Particular solutions in a notched hexagon

The vertices are A(0, 0), B(3, 0), C(2, 1), D(5, 1), E(5, 2) and F(0, 3), anticlockwise. Enclose the lowest eigenvalues of the continuum −∇² with hard walls.

Bounds are rounded outwards (lower ones down, upper ones up), and the relative error ε is rounded up.

In polar coordinates about a corner, with θ = 0 on the next side and continuous across the polygon, write [ν] = J_ν(1.73r) sin νθ. If ν is a multiple of 180°/angle, this vanishes on both adjacent sides. The sum u of the terms below solves −∇²u = 1.73²u exactly, and is fitted to be small on the walls. Every fit starts from an accurate finite-element estimate of the level.

corner | angle | terms | r, θ at (1.2, 1.6) | value there
A | 90° | 0.09[2] + 0.9[4] | 2.000, 53.1° | −0.056
B | 45° | −0.51[4] | 2.408, 3.4° | −0.036
C | 315° | 1.18[4/7] + 0.45[8/7] − 0.55[12/7] − 0.25[16/7] + 0.6[20/7] + 1.25[4] − 0.85[32/7] | 1.000, 143.1° | 1.038
D | 90° | 0.22[2] + 0.24[4] | 3.847, 81.0° | −0.055
E | 101.31° | −0.1[1.777] − 0.96[3.553] | 3.821, 17.3° | −0.090
F | 78.69° | 0.43[2.287] | 1.844, 40.6° | 0.199

side | u at its midpoint, corner by corner | proved bound on its size along the side
AB | −0.0743 + 0.1011 + 0.0143 − 0.0358 = 0.0053 | 0.016
BC | 0.2244 + 0.0367 − 0.1886 − 0.0759 = −0.0034 | 0.0098
CD | 0.2391 − 0.0148 − 0.1206 − 0.0879 = 0.0158 | 0.017
DE | −0.2136 + 0.0896 + 0.1323 + 0.0053 = 0.0136 | 0.016
EF | −0.024 + 0.122 − 0.042 − 0.072 = −0.016 | 0.023
FA | −0.1853 − 0.0621 + 0.0252 + 0.2275 = 0.0053 | 0.0083

On the disc of radius 1 about (1.2, 1.6), the angular mean of u is 1.000 J₀(1.73r), whose square integrates to 1.000²π×1²(J₀² + J₁²), with J₀ = 0.381 and J₁ = 0.579 at the rim. So ‖u‖ ≥ 1.22. Then ε = (wall maximum)√area/‖u‖ ≤ 0.023√10/1.22 ≤ 0.060, and Moler–Payne puts a level between 1.73²/(1 ± ε), in [2.82, 3.19]. It is λ₁, since finite elements prove λ₂ ≥ 5.70. Longer sums, with the wavenumber refitted, give:

terms | relative error ε | lower | upper | time
24 | 0.013 | 2.976 | 3.055 | 0.4 s
32 | 0.0024 | 3.007 | 3.023 | 0.4 s
40 | 0.00065 | 3.0131 | 3.0171 | 0.5 s
48 | 0.00016 | 3.01462 | 3.01559 | 0.6 s

With one corner left out and all 40 terms placed at the others, ε is useless without C (ν = 4/7), 0.0017 without F (ν = 2.287), 0.00052 without A (ν = 2), 0.00052 without D (ν = 2), 0.00037 without B (ν = 4) and 0.00029 without E (ν = 1.777).

Higher levels are enclosed in the same way, and numbered by finite-element bounds on their neighbours.

level | the one before ≤ | the next ≥ | ε, 48 terms | enclosure
2 | 3.02 | 7.03 | 6.5×10⁻⁵ | 5.77166 to 5.77242
3 | 5.78 | 8.04 | 0.00017 | 7.1611 to 7.1637
4 | 7.17 | 10.3 | 0.00042 | 8.2149 to 8.2219